Weighted cluster bounds for the attractive Hubbard model on a chain with triangles, pentagons and four sites per cell at n = 1

Spin-½ electrons move on an infinite one-dimensional lattice with sites A, B, C and D in each cell. Each cell's bonds, with the far end's cell offset in brackets, are of four types:
  α: A–B, A–D
  β: B–D
  γ: C–D, B–C(1)
  δ: D–B(1)
Coordination numbers are 2 for A and C, and 4 for B and D.

  H = −Σ_bonds t T_ij + Σ_sites U d_i,

with T_ij = Σ_σ (c†_iσ c_jσ + h.c.), n_i = n_i↑ + n_i↓ and d_i = n_i↑ n_i↓. Here t = 1 and U = −6. There is n = 1 electron per site, and e is the ground-state energy per site. How well do clusters of 2 to 8 sites, and stars, bound e from below?

Bounds are rounded outwards (lower ones down, upper ones up), and levels are rounded down unless marked “about”. Unless stated otherwise, gaps and percentages come from the printed numbers.

Single bonds. Sharing each site's terms equally among its bonds writes H − μ Σ n_i, with μ = −3, as a sum of two-site operators h.
  α, 2 per cell (1 = A, 2 = B): h = −T_12 − 3 d_1 − 1.5 d_2 + 1.5 n_1 + 0.75 n_2. With N = 0 to 4 electrons the lowest levels are 0, 1.125 − 0.125√73 ≥ 0.0569, 1.125 − 0.125√337 ≥ −1.1697, 1.125 − 0.125√73 ≥ 0.0569 and 0.
  β, 1 per cell (1 = B, 2 = D): h = −T_12 − 1.5(d_1 + d_2) + 0.75(n_1 + n_2). The levels are 0, −0.25, 0.75 − 0.25√73 ≥ −1.3861, −0.25 and 0.
  γ, 2 per cell (1 = C, 2 = D): the same h as α.
  δ, 1 per cell (1 = D, 2 = B): the same h as β.
A cell has ⟨Σ n_i⟩ = 4, so e ≥ [2 × (−1.1697) − 1.3861 + 2 × (−1.1697) − 1.3861 − 3 × 4]/4 ≥ −4.8628.

Stars. Give each site its own terms, with μ = −3, and half of each of its bonds. Its neighbours then enter through a single orbital 2, with hopping ½√(Σt²).
  A: Σt² = 2 × 1², so h = −√0.5 T_12 − 6 d_1 + 3 n_1, with lowest levels 0, 1.5 − 0.5√11 ≥ −0.1584, 1.5 − 0.5√17 ≥ −0.5616, 1.5 − 0.5√11 ≥ −0.1584 and 0 for N = 0 to 4.
  B and D: Σt² = 4 × 1², so h = −T_12 − 6 d_1 + 3 n_1, with lowest levels 0, 1.5 − 0.5√13 ≥ −0.3028, −1, 1.5 − 0.5√13 ≥ −0.3028 and 0 for N = 0 to 4.
  C: Σt² = 2 × 1², so h = −√0.5 T_12 − 6 d_1 + 3 n_1, with lowest levels 0, 1.5 − 0.5√11 ≥ −0.1584, 1.5 − 0.5√17 ≥ −0.5616, 1.5 − 0.5√11 ≥ −0.1584 and 0 for N = 0 to 4.
So e ≥ [−0.5616 + 2 × (−1.0000) − 0.5616 − 3 × 4]/4 = −3.7808.

Upper bounds come from trial states. Uncorrelated sites, filled at random so as to minimize just the on-site terms, have energy −3. A BCS state (on-site pair amplitudes up to 0.44) gives e ≤ −3.4732. Matrix-product states of bond dimension 16, 40 and 100 give e ≤ −3.5502, −3.5662 and −3.5674. A gap is the distance from a lower bound to −3.5674, relative to the energy −3 + 3.5674 = 0.5674 gained over the uncorrelated sites.

Anderson's clusters. Averaging a ground state over the lattice's symmetries keeps its energy and gives equivalent terms equal means. The equivalent sites are B ~ D. So if a cluster operator h has the same total coefficient, for each type of term, as one cell of H − μ Σ n_i, then 4e − 4μ = ⟨h⟩, which is at least the lowest level λ of h over all sectors of particle number and Sᶻ. Each bound has its own best μ, and a cluster's means refer to a mixture of the lowest states of h with the right density. Several clusters (I, II, …) may share h, and then their λ add. In equal sharing, each of them counts once for every symmetric copy that it has per cell. The table gives the lower bound on e when each total is shared equally, and when the shares are optimized. Sites are named by position, so B1 is site B of cell 1.
row | sites | shape | bonds | largest sector | equal weights | optimized | gap | seconds
(a) | A0 B0 D0; C0 D0 B1 | triangle; path | 2α 1β; 1γ 1δ | 9 | −4.1926 | −3.9998 | 76% | 0.1
(b) | A0 B0 C0 D0; A0 B0 D0 B1 | triangle, one dangling site; triangle, one dangling site | 2α 1β 1γ; 2α 1β 1δ | 36 | −4.1410 | −3.9412 | 66% | 0.3
(c) | A0 B0 D0 B1 C1 | triangle, two dangling sites | 2α 1β 1γ 1δ | 100 | −3.9510 | −3.9088 | 60% | 0.2
(d) | A0 B0 C0 D0 B1 | triangle, two dangling sites | 2α 1β 1γ 1δ | 100 | −3.9038 | −3.6902 | 22% | 0.2
(e) | A0 B0 D0 B1 C1 D1 | triangle, 5-ring | 2α 2β 2γ 1δ | 400 | −3.8480 | −3.7707 | 36% | 0.6
(f) | B0 A1 B1 C1 D1 B2 | triangle, three dangling sites | 2α 1β 2γ 1δ | 400 | −3.8821 | −3.6493 | 14% | 0.6
(g) | A0 B0 D0 A1 B1 C1 D1 | two triangles, 5-ring | 4α 2β 2γ 1δ | 1225 | −3.7498 | −3.7405 | 31% | 0.8
(h) | D0 A1 B1 C1 D1 B2 C2 | triangle, four dangling sites | 2α 1β 2γ 2δ | 1225 | −3.8079 | −3.6540 | 15% | 0.9
(i) | A0 B0 C0 D0 A1 B1 D1 C2 | two triangles, two dangling sites | 4α 2β 2γ 1δ | 4900 | −3.8289 | −3.6702 | 18% | 8
With equal weights (i) loses to some smaller cluster. Optimized, (d) with 5 sites beats every equal-weight row. At equal size, optimized (f) beats (e) and (h) beats (g) despite having fewer bonds.

Number the sites as listed, from 1. Row (a) has bonds α 12 13, β 23 in I and γ 12, δ 23 in II. Its optimized weights, at μ = −2.53, round to
  h on I = −2(T_12 + T_13)/2 − T_23 − 6 d_1 − 5.14(d_2 + d_3)/2 + 2.53 n_1 + 1.68(n_2 + n_3)/2.
  h on II = −2 T_12 − T_23 − 7.07 d_2 + 0.21 d_3 − 6 d_1 + 3.34 n_2 + 0.04 n_3 + 2.53 n_1.
With 0, 1, 2, … electrons the lowest levels are about 0.00, −0.77, −3.046, −2.05, −3.044, −1.99, −2.72 on I; 0.00, −0.39, −2.831, −2.833, −2.837, −1.59, −1.04 on II. The proved minima give e ≥ [−3.0460 − 2.8371 − 2.53 × 4]/4 ≥ −4.0008. A separate certificate, not shown, has less rounded coefficients, and its own minima over all particle numbers give −3.9998.

Row (c) has bonds α 12 13, β 23, γ 25, δ 34. Its optimized weights, at μ = −2.95, round to
  h = −1.13 T_12 − 0.87 T_13 − T_23 − 2 T_25 − T_34 − 6 d_1 − 6.13 d_2 − 6.61 d_3 + 0.74 d_4 − 6 d_5 + 2.95 n_1 + 2.94 n_2 + 3.29 n_3 − 0.33 n_4 + 2.95 n_5.
The levels are about 0.00, −0.66, −2.77, −3.35, −3.834, −3.73, −3.836, −3.26, −2.58, −1.09, −0.40. The proved minimum gives e ≥ [−3.8361 − 2.95 × 4]/4 ≥ −3.9091. A separate certificate with less rounded coefficients gives −3.9088.

Row (d) has bonds α 12 14, β 24, γ 34, δ 45. Its optimized weights, at μ = −2.95, round to
  h = −0.34 T_12 − 1.66 T_14 − T_24 − 2 T_34 − T_45 − 6 d_1 + 0.04 d_2 − 12.06 d_4 + 0.02 d_5 − 6 d_3 + 2.95 n_1 − 0.07 n_2 + 5.94 n_4 + 0.03 n_5 + 2.95 n_3.
The levels are about 0.00, −0.57, −2.86, −2.90, −2.960, −2.961, −2.962, −2.84, −2.81, −0.80, −0.40. The proved minimum gives e ≥ [−2.9618 − 2.95 × 4]/4 ≥ −3.6905. A separate certificate with less rounded coefficients gives −3.6902.

Row (f) has bonds α 23 25, β 35, γ 14 45, δ 56. In its certificate, at μ = −2.86, h is the sum over rows of the coefficient times the average of the operators.
operators | equal share | mean at equal shares (uncertified) | optimized coefficient, rounded
T_ij on α bonds, total −2:
  T_23 | 1/2 | 1.21 | −0.38
  T_25 | 1/2 | 0.77 | −1.62
T_ij on γ bonds, total −2:
  T_14 | 1/2 | 1.29 | −0.38
  T_45 | 1/2 | 0.53 | −1.62
d_i on B and D, total −12:
  d_1 | 1/4 | 0.31 | 0.14
  d_3 | 1/4 | 0.31 | 0.12
  d_5 | 1/4 | 0.21 | −11.75
  d_6 | 1/4 | 0.76 | −0.51
n_i on B and D, total 5.72:
  n_1 | 1/4 | 0.75 | −0.13
  n_3 | 1/4 | 0.85 | −0.17
  n_5 | 1/4 | 0.74 | 5.71
  n_6 | 1/4 | 1.66 | 0.31
The terms that leave no choice add −T_35 − T_56 − 6 d_2 − 6 d_4 + 2.86 n_2 + 2.86 n_4.
The levels are about 0.00, −0.60, −2.69, −2.88, −3.121, −3.152, −3.157, −3.157, −3.115, −3.09, −3.02, −1.39, −1.12. The proved minimum gives e ≥ [−3.1570 − 2.86 × 4]/4 ≥ −3.6493. Equal weights let ⟨n_6⟩ exceed ⟨n_5⟩ by 0.92, and the optimum brings both to about 1.02.

Reweighting (f) gains 0.2328, or 74% of its gap at equal weights. By the unrounded bounds of separate runs, reweighting only T_ij gives 26% of that gain, only d_i gives 17% and only n_i gives 17%. Reweighting all but T_ij gives 36%, all but d_i gives 37% and all but n_i gives 42%.

The gap 0.0819 of (f) splits among the terms of H by the difference of their uncertified means:
term | coefficient per site | mean in the bound | in the best trial state | part of the gap
T_ij on α bonds | −0.5 | 0.808 | 0.834 | −0.013
T_ij on β bonds | −0.25 | 0.705 | 0.690 | 0.004
T_ij on γ bonds | −0.5 | 0.801 | 0.675 | 0.063
T_ij on δ bonds | −0.25 | 0.755 | 0.480 | 0.069
d_i on A | −1.5 | 0.275 | 0.323 | −0.072
d_i on B and D | −3 | 0.405 | 0.322 | 0.249
d_i on C | −1.5 | 0.567 | 0.712 | −0.218

Result: −3.6493 ≤ e ≤ −3.5674, a gap of 14%. The lower bound comes from row (f), as worked above. The best mean-field energy found, −3.4732, is too high by 0.0942 to 0.1761.